Ising model on the honeycomb bilayer, with J₁, J₁′, J₂, J₃ and J₄

The infinite honeycomb bilayer consists of the integer points (x, y, z) with z = 0 or 1 and x − y not divisible by 3, with metric R² = x² + xy + y² + z². Each site has a spin σ = ±1, and H = Σ J σᵢσⱼ, counting each pair once, with couplings labelled by symmetry class.

class | R² | example | pairs per site
1 | 1 | (1,0,0) to (0,1,0), Δz = 0 | 3/2
1′ | 1 | (1,0,0) to (1,0,1), Δz = ±1 | 1/2
2 | 2 | (0,1,0) to (1,0,1) | 3/2
3 | 3 | (2,0,0) to (0,1,0) | 3
4 | 4 | (0,1,0) to (2,0,1), Δz = ±1 | 3

Bound the ground-state energy per site, E₀, for (J₁, J₁′, J₂, J₃, J₄) = (−4, −1, −2, 1, 1), (3, 1, 2, 1, 1), (−20, 10, −16, 18, −15) and (−3, 1, 1, −1, −1).

With spatial averages C = ⟨σᵢσⱼ⟩, the energy per site is E = (3/2)J₁C₁ + (1/2)J₁′C₁′ + (3/2)J₂C₂ + 3J₃C₃ + 3J₄C₄. An inequality that holds in every state of a small cluster can be averaged over all the cluster's symmetry images. That makes it a linear constraint on these moments in any configuration, periodic or not. Below, a, b, c, … are the values on a cluster's sites, in order, and brackets give the classes of their pairs. Each step adds a constraint that the last optimum violates, and minimizes E again. The steps were picked from a wider search, with the final certificate known.

For (−4, −1, −2, 1, 1), E = −6C₁ − (1/2)C₁′ − 3C₂ + 3C₃ + 3C₄. Term by term, E ≥ −31/2 at the moments (C₁, C₁′, C₂, C₃, C₄) = (1, 1, 1, −1, −1).
On the triangle a (1,0,0), b (2,0,0), c (0,1,0) [ab, ac in class 1; bc in 3], ⟨(b+c−a)²⟩ = 3 − 4C₁ + 2C₃ ≥ 1, as the sum is odd, so L₁ = 1 − 2C₁ + C₃ ≥ 0. It was −2 at the last optimum; now linear programming gives E ≥ −19/2 at (1, 1, 1, 1, −1).
On the triangle a (1,0,0), b (0,1,0), c (2,0,1) [ab in 1; ac in 2; bc in 4], (b+c−a)² ≥ 1 gives L₂ = 1 − C₁ − C₂ + C₄ ≥ 0. It was −2; now E ≥ −13/2 at (0, 1, 1, −1, 0).
On (2,0,0), (0,1,0), (1,0,1) [ac, bc in 2; ab in 3], (a+b−c)² ≥ 1 gives L₃ = 1 − 2C₂ + C₃ ≥ 0. It was −2, but (0, 1, 0, −1, −1) still reaches −13/2.
On (1,−1,0), (0,1,0), (2,0,1) [ab in 3; ac, bc in 4], (a+b+c)² ≥ 1 gives L₄ = 1 + C₃ + 2C₄ ≥ 0. It was −2; now E ≥ −11/2 at (1/3, 1, 1/3, −1/3, −1/3).
The certificate is E + 11/2 = 2L₁ + 2L₂ + (1/2)L₃ + (1/2)L₄ + (1/2)(1 − C₁′), in which no term is negative. From above, a search of periodic cells suggests σ = −1 only where x − y ≡ 1, 2 mod 6 (8-site cell). Per cell 4 of 12, 0 of 4, 4 of 12, 16 of 24 and 16 of 24 pairs are antiparallel, which matches the optimum, so E₀ = −11/2.
Relative to the ordering energy (a uniformly random configuration’s energy minus this one’s), 11/2, the gap went 182%, 73%, 18%, 18%, 0, and dropping one constraint reopens it to 73% (L₁), 73% (L₂), 18% (L₃) or 18% (L₄). For general couplings the multipliers are (J₂ + 4J₃ − 2J₁ − 2J₄)/4 on L₁, (2J₄ − J₁ − J₂ − 4J₃)/2 on L₂, (J₁ − 2J₂ + 4J₃ − 2J₄)/4 on L₃, (J₁ + J₂ + 4J₃ + 4J₄)/4 on L₄ and −J₁′/2 on (1 − C₁′). Varying J₁′ alone, the proof holds for J₁′ ≤ 0.

For (3, 1, 2, 1, 1), E = (9/2)C₁ + (1/2)C₁′ + 3C₂ + 3C₃ + 3C₄. With L₁ to L₄, E ≥ −11 at (−1, −1, −1, −1, 0).
On the sites of L₂, (a+b+c)² ≥ 1 gives L₅ = 1 + C₁ + C₂ + C₄ ≥ 0. It was −1; now E ≥ −8 at (−1, −1, −1, −1, 1).
On the sites of L₁, (a+b+c)² ≥ 1 gives L₆ = 1 + 2C₁ + C₃ ≥ 0. It was −2; now E ≥ −13/2 at (0, −1, −1, −1, 0).
On the sites of L₃, (a+b+c)² ≥ 1 gives L₇ = 1 + 2C₂ + C₃ ≥ 0. It was −2; now E ≥ −5 at (−1/3, −1, −1/3, −1/3, −1/3).
On (1,0,0), (0,1,0), (1,0,1) [ab in 1; ac in 1′; bc in 2], (a+b+c)² ≥ 1 gives L₈ = 1 + C₁ + C₁′ + C₂ ≥ 0. It was −2/3; now E ≥ −14/3 at (−1/3, −1/3, −1/3, −1/3, −1/3).
On a (1,−1,0), b (1,0,0), c (2,0,0), d (0,1,0), e (0,1,1) [ab, bc, bd in 1; de in 1′; be in 2; ac, ad, cd in 3; ae, ce in 4], ⟨(a+b+c+d+e)²⟩ = 5 + 6C₁ + 2C₁′ + 2C₂ + 6C₃ + 4C₄ ≥ 1, so L₉ = 2 + 3C₁ + C₁′ + C₂ + 3C₃ + 2C₄ ≥ 0. It was −4/3; now E ≥ −4 at (−1/3, 1, −1/3, −1/3, −1/3).
The certificate is E + 4 = (3/2)L₅ + (3/8)L₆ + (3/8)L₇ + (3/4)L₉ + (1/4)(1 − C₁′). Take σ = −1 only where x + y ≡ 0 mod 2 (8-site cell). Per cell 8 of 12, 0 of 4, 8 of 12, 16 of 24 and 16 of 24 pairs are antiparallel, which matches the optimum, so E₀ = −4.
Relative to the ordering energy, 4, the gap went 175%, 100%, 63%, 25%, 17%, 0, and dropping one constraint reopens it to 75% (L₅), 11% (L₆), 15% (L₇) or 17% (L₉). The simpler choice of σ = −1 only where x − y + z ≡ 0, 1 mod 3 (4-site cell) has moments (−1, −1, 1, 1, −1), so the certificate's nonzero terms are L₇ = 4 and 1 − C₁′ = 2, and it lies (3/8)·4 + (1/4)·2 = 2 above the lower bound.

For (−20, 10, −16, 18, −15), E = −30C₁ + 5C₁′ − 24C₂ + 54C₃ − 45C₄. With L₁ to L₉, E ≥ −104 at (0, −1, 0, −1, 1).
On the sites of L₄, (a+b−c)² ≥ 1 gives L₁₀ = 1 + C₃ − 2C₄ ≥ 0. It was −2; now E ≥ −115/2 at (1/6, −1, 1/6, −2/3, 1/6).
On (1,−1,0), (2,0,0), (0,1,0) [all pairs in class 3], (a+b+c)² ≥ 1 gives L₁₁ = 1 + 3C₃ ≥ 0. It was −1; now E ≥ −56 at (1/3, −1, 1/3, −1/3, 1/3).
On the sites of L₈, (a−b+c)² ≥ 1 gives L₁₂ = 1 − C₁ + C₁′ − C₂ ≥ 0. It was −2/3; now E ≥ −158/3 at (1/3, −1/3, 1/3, −1/3, 1/3).
On a (1,−1,0), b (1,0,0), c (2,0,0), d (0,1,0), e (1,0,1) [ab, bc, bd in 1; be in 1′; ae, ce, de in 2; ac, ad, cd in 3], ⟨(a−b+c+d−e)²⟩ = 5 − 6C₁ + 2C₁′ − 6C₂ + 6C₃ ≥ 1, so L₁₃ = 2 − 3C₁ + C₁′ − 3C₂ + 3C₃ ≥ 0. It was −4/3; now E ≥ −46 at (1/3, 1, 1/3, −1/3, 1/3).
On a (1,−1,0), b (2,0,0), c (0,1,0), d (2,0,1), e (0,1,1) [bd, ce in 1′; ab, ac, bc, de in 3; ad, ae, be, cd in 4], ⟨(a+b+c−d−e)²⟩ = 5 − 4C₁′ + 8C₃ − 8C₄ ≥ 1, so L₁₄ = 1 − C₁′ + 2C₃ − 2C₄ ≥ 0. It was −4/3; now E ≥ −42 at (1/3, −1/3, −1/9, −1/3, 1/3).
On a (1,−1,0), b (1,0,0), c (2,0,0), d (0,1,0), e (1,−1,1), f (2,0,1), g (0,1,1) [ab, bc, bd in 1; ae, cf, dg in 1′; be, bf, bg in 2; ac, ad, cd, ef, eg, fg in 3; af, ag, ce, cg, de, df in 4], ⟨(b+e+f+g−a−c−d)²⟩ = 7 − 6C₁ − 6C₁′ + 6C₂ + 12C₃ − 12C₄ ≥ 1, so L₁₅ = 1 − C₁ − C₁′ + C₂ + 2C₃ − 2C₄ ≥ 0. It was −4/9; now E ≥ −122/3 at (1/9, −1/3, 1/9, −1/3, 1/3).
The certificate is E + 122/3 = (37/2)L₁₀ + (1/6)L₁₁ + 9L₁₃ + L₁₄ + 3L₁₅. Take σ = +1 only at (0,1,0), (2,1,0), (1,0,1), (1,2,1), with periods (3,0,0), (0,3,0) (12-site cell). Per cell 8 of 18, 4 of 6, 8 of 18, 24 of 36 and 12 of 36 pairs are antiparallel, which matches the optimum, so E₀ = −122/3.
Relative to the ordering energy, 122/3, the gap went 156%, 41%, 38%, 30%, 13%, 3.3%, 0, and dropping one constraint reopens it to 30% (L₁₀), 0.29% (L₁₁), 30% (L₁₃), 0.82% (L₁₄) or 3.3% (L₁₅). For general couplings the multipliers are (J₁ + 2J₁′ + J₂ − 6J₄)/4 on L₁₀, (2J₁ + J₁′ + 2J₂ + 6J₃ + 3J₄)/6 on L₁₁, (−J₁ − J₂)/4 on L₁₃, (J₁ − J₁′ − 2J₂)/2 on L₁₄ and (3J₂ − 3J₁)/4 on L₁₅. Varying J₄ alone, the proof holds for −46/3 ≤ J₄ ≤ −8/3. Below −46/3 the structure is beaten by σ = +1 everywhere, with moments (1, 1, 1, 1, 1). Above −8/3 it is beaten by σ = −1 only where x − y ≡ 1, 2 mod 6 (8-site cell), with moments (1/3, 1, 1/3, −1/3, −1/3).

For (−3, 1, 1, −1, −1), E = −(9/2)C₁ + (1/2)C₁′ + (3/2)C₂ − 3C₃ − 3C₄. With L₁ to L₁₅, E ≥ −25/2 at (1, −1, −1, 1, 1).
On the sites of L₂, (a−b+c)² ≥ 1 gives L₁₆ = 1 − C₁ + C₂ − C₄ ≥ 0. It was −2; now E ≥ −17/2 at (1, 1, 1, 1, 1).
The certificate is E + 17/2 = (1/2)L₁₂ + 2L₁₆ + 2(1 − C₁) + 3(1 − C₃) + (1 − C₄). Take σ = +1 everywhere. Per cell 0 of 6, 0 of 2, 0 of 6, 0 of 12 and 0 of 12 pairs are antiparallel, which matches the optimum, so E₀ = −17/2.
Relative to the ordering energy, 17/2, the gap went 47%, 0, and dropping one constraint reopens it to 47% (L₁₆). Dropping just L₁₂ costs nothing. As C₁′ = 1 + L₁₂ + L₁₆ − 2(1 − C₁) − (1 − C₄), and C₁′ ≤ 1 always, any configuration within ε of E₀ has 1 − ε ≤ C₁′ ≤ 1.

The searches whose results were kept took 0.6 s.